Weighted clusters for the mixed-field Ising antiferromagnet on the bilayer triangular lattice, J = (1, 0.2), g = 3, h = 2.5

Spins 1/2 with Pauli matrices X, Y, Z sit on the infinite bilayer triangular lattice. Its 2D cell has two sites (A1, A2), and A1(1,0) is A1 shifted by (1,0) cells. Each cell's seven bonds form two symmetry classes:
class 1, J₁ = 1: A1–A1(1,0), A1–A1(0,1), A1–A1(1,−1), A2–A2(1,0), A2–A2(0,1), A2–A2(1,−1) (in a layer, making separate nets)
class 2, J₂ = 0.2: A1–A2 (rungs, making dimers)
H = Σ J ZᵢZⱼ − h Σ Xᵢ − g Σ Zᵢ counts each bond once, with g = 3 and h = 2.5. Bound the ground-state energy per site, e.

Bounds are rounded outwards (lower ones down, upper ones up). Unless stated otherwise, gaps and percentages come from the printed numbers.

Let z₁, z₂ be the means of ⟨ZZ⟩ over each class, x that of ⟨X⟩ over the sites and m that of ⟨Z⟩ over the sites. Then e = 3z₁ + 0.1 z₂ − 2.5 x − 3m. A site's X term anticommutes with its half of its bonds plus its Z term, of norm 6.1. Their squares add, so e ≥ −√(2.5² + 6.1²) ≥ −6.5925.

Any state bounds e from above. These repeat a unit along the given cell vectors, perhaps with commuting or disjoint gates on top, so that interval arithmetic can evaluate them on the infinite lattice.
optimized unit | repeated by | e ≤
six unentangled spins | (1,1) (1,−2) | −3.0326
six spins with 21 commuting gates exp(−iθSᶻSᶻ), one a bond, in local axes | (1,1) (1,−2) | −3.1702
two 12-site clusters | (3,0) (2,−4) | −3.1288
two 12-site clusters joined by six 4-site gates | (3,−3) (1,3) | −3.1748

For Anderson's cluster bound, spread one cell's total couplings, 6 for z₁, 0.2 for z₂, −5 for x and −6 for m, over the matching terms in a cluster, to make an operator W. Averaged over its symmetry copies, ⟨W⟩ = 2e in the ground state, so e ≥ λ/2 for its lowest eigenvalue λ. The weights can be tuned, and other terms added with weights that cancel over equivalent places, since neither changes that average. These are six of 42 clusters tried with tuned weights, each the best trade-off of bound and simplicity in its size range, except II, picked as a weaker contrast:
I, a class-1 bond with three of its ten neighbours: A1, A1(1,0), A2, A1(0,1), A1(1,−1)
II, a class-1 triangle with three of its twelve neighbours: A1, A1(1,0), A1(0,1), A2, A2(1,0), A2(0,1)
III, A1 with six of its seven neighbours: A1, A1(−1,0), A1(0,−1), A1(−1,1), A1(0,1), A1(1,−1), A2
IV, A1 with its seven neighbours: A1, A2, A1(1,0), A1(−1,0), A1(0,1), A1(0,−1), A1(1,−1), A1(−1,1)
V, a class-1 bond with nine of its ten neighbours: A1, A1(1,0), A1(0,1), A1(1,−1), A1(0,−1), A1(−1,1), A1(−1,0), A1(1,1), A1(2,−1), A1(2,0), A2
VI, a class-1 bond with its ten neighbours: A1, A1(1,0), A1(0,1), A1(1,−1), A2, A2(1,0), A1(−1,0), A1(2,0), A1(0,−1), A1(1,1), A1(−1,1), A1(2,−1)

The table has certified lower bounds on e, with the number of free weights in brackets. The gap is from a row's best bound to the best trial state's energy, relative to that energy's magnitude, 3.1748.
cluster | sites | bonds by class | equal weights | tuned weights | added pair terms | added three-site terms | gap | seconds
I | 5 | 5+1 | −3.7091 | −3.3729 (8) | −3.2976 (24) | −3.2918 (60) | 3.7% | 0.1
II | 6 | 6+3 | −3.4543 | none free | none free | none free | 8.8% | <0.1
III | 7 | 9+1 | −3.7050 | −3.2903 (12) | −3.2584 (51) | −3.2528 (231) | 2.5% | 9
IV | 8 | 12+1 | −3.5895 | −3.2569 (5) | −3.2554 (11) | −3.2526 (25) | 2.5% | 0.8
V | 11 | 19+1 | −3.4580 | −3.2351 (24) | −3.2148 (145) | not run | 1.3% | 31
VI | 12 | 20+2 | −3.4300 | −3.2316 (14) | −3.2135 (85) | not run | 1.2% | 29
On VI, tuned weights close 78% of the gap from −3.4300 and added pair terms 7.1%. The 5 sites of I beat the 6 of II by 0.1625.

Number the sites of VI from 1 to 12. Each row's terms share its weight evenly.
for | terms | equal weight | mean in a ground state of that W | tuned weight
z₁ | 1–2 | 0.3 | −0.144 | 0.818
z₁ | 1–3, 1–4, 2–3, 2–4 | 1.2 | −0.257 | 2.067
z₁ | 1–7, 2–8 | 0.6 | −0.252 | 0.688
z₁ | 1–9, 1–11, 2–10, 2–12 | 1.2 | −0.276 | 1.494
z₁ | 3–10, 3–11, 4–9, 4–12 | 1.2 | 0.086 | 0.608
z₁ | 5–6 | 0.3 | 0.251 | −0.004
z₁ | 7–9, 7–11, 8–10, 8–12 | 1.2 | 0.057 | 0.329
z₂ | 1–5, 2–6 | 0.2 | −0.222 | 0.2
x | 1, 2 | −5/6 | 0.831 | −3.536
x | 3, 4 | −5/6 | 0.762 | −0.795
x | 5, 6 | −5/6 | 0.790 | 0
x | 7, 8 | −5/6 | 0.807 | −0.162
x | 9, 10, 11, 12 | −5/3 | 0.840 | −0.507
m | 1, 2 | −1 | −0.237 | −3.312
m | 3, 4 | −1 | 0.527 | −1.198
m | 5, 6 | −1 | 0.586 | −0.069
m | 7, 8 | −1 | 0.481 | −0.407
m | 9, 10, 11, 12 | −2 | 0.406 | −1.014
Equal weights let m be −0.237 on site 1 but 0.586 on the equivalent site 5. Tuning gives these two terms the weights −1.7 and −0.035, and both means become 0.298 in a mixture of the tuned W's lowest states. With these rounded weights, interval Cholesky factorization proves W ≥ −6.4633, so e ≥ −3.2317. The table's −3.2316 comes from a separate certificate, with the weights tuned to seven decimals.

That optimum still tells apart operators that the lattice makes equivalent. Added terms equalize the sets (a), (b) and (c) in turn, each the best of up to four tried, using 13 of the 71 further free weights.
set | added terms | mean just before its turn | weight
(a) | Y₁Y₁₀, Y₁Y₁₂, Y₂Y₉, Y₂Y₁₁ | −0.025 | 0.314
(a) | Y₃Y₄ | −0.098 | −0.088
(a) | Y₃Y₈, Y₄Y₈, Y₃Y₇, Y₄Y₇ | −0.081 | −0.171
(a) | Y₁₀Y₁₂, Y₉Y₁₁ | −0.138 | −0.055
(b) | Z₁Z₆, Z₂Z₅ | 0.139 | −0.089
(b) | Z₃Z₅, Z₃Z₆, Z₄Z₅, Z₄Z₆ | 0.201 | −0.018
(b) | Z₅Z₇, Z₆Z₈ | 0.244 | 0.039
(b) | Z₅Z₉, Z₆Z₁₀, Z₅Z₁₁, Z₆Z₁₂ | 0.215 | 0.068
(c) | X₁Z₆, X₂Z₅ | 0.244 | 0.095
(c) | Z₂X₅, Z₁X₆ | 0.226 | −0.073
(c) | X₃Z₅, X₃Z₆, X₄Z₅, X₄Z₆ | 0.255 | −0.002
(c) | Z₃X₅, Z₄X₅, Z₃X₆, Z₄X₆ | 0.211 | −0.04
(c) | X₅Z₇, X₆Z₈ | 0.203 | −0.006
(c) | Z₅X₇, Z₆X₈ | 0.256 | 0.004
(c) | X₅Z₉, X₅Z₁₁, X₆Z₁₀, X₆Z₁₂ | 0.217 | −0.024
(c) | Z₅X₉, Z₆X₁₀, Z₅X₁₁, Z₆X₁₂ | 0.253 | 0.046
The 18 earlier weights are now 0.822, 2.045, 0.792, 1.598, 0.41, −0.003, 0.336, 0.2, −3.971, −0.433, 0.026, −0.158, −0.464, −3.425, −0.956, −0.207, −0.448, −0.964. With this rounding, W ≥ −6.4452, so e ≥ −3.2226, a gain of 0.0091. With unrounded weights, the three steps bring 59%, 29% and 12% of the gain. The table's −3.2135 comes from a separate certificate, with all 85 free weights tuned to seven decimals.

The best lower bound is the table's entry for VI with added pair terms, whose certificate isn't printed. So −3.2135 ≤ e ≤ −3.1748, which is 0.1422 to 0.1809 below the unentangled state's −3.0326. Diagonalizing 16 sites with periods (3,−2) (1,2) gives an uncertified −3.1637, which the upper bound rules out for the infinite lattice.
uncertified mean | optimum of cluster VI | best trial state | difference × coefficient in e
z₁ | −0.0480 | −0.0032 | 0.1344
z₂ | −0.0119 | 0.0960 | 0.0108
x | 0.8675 | 0.8981 | −0.0765
m | 0.2999 | 0.3099 | −0.0300
The last column adds up to 0.0387, which is cluster VI's gap.

Retuning cluster V, without added terms, at other values of g gives these bounds, beside its uncertified means:
g | e ≥ | z₁ | z₂ | x | m
0 | −2.7855 | −0.18 | −0.23 | 0.89 | −0.0002
1 | −2.8362 | −0.16 | −0.22 | 0.89 | 0.10
2 | −2.9868 | −0.13 | −0.17 | 0.87 | 0.20
4 | −3.5810 | 0.03 | 0.03 | 0.84 | 0.40
5 | −4.0269 | 0.16 | 0.16 | 0.81 | 0.50
7 | −5.2169 | 0.44 | 0.45 | 0.71 | 0.69
Used as a trial state at another g, the original ground state has energy e + (−m)(g − 3), which can't be below that row's bound. Since e ≤ −3.1748, g = 4 gives m ≤ (−3.5810 + 3.1748)/(−1) ≤ 0.407 and g = 2 gives m ≥ (−2.9868 + 3.1748)/1 ≥ 0.188.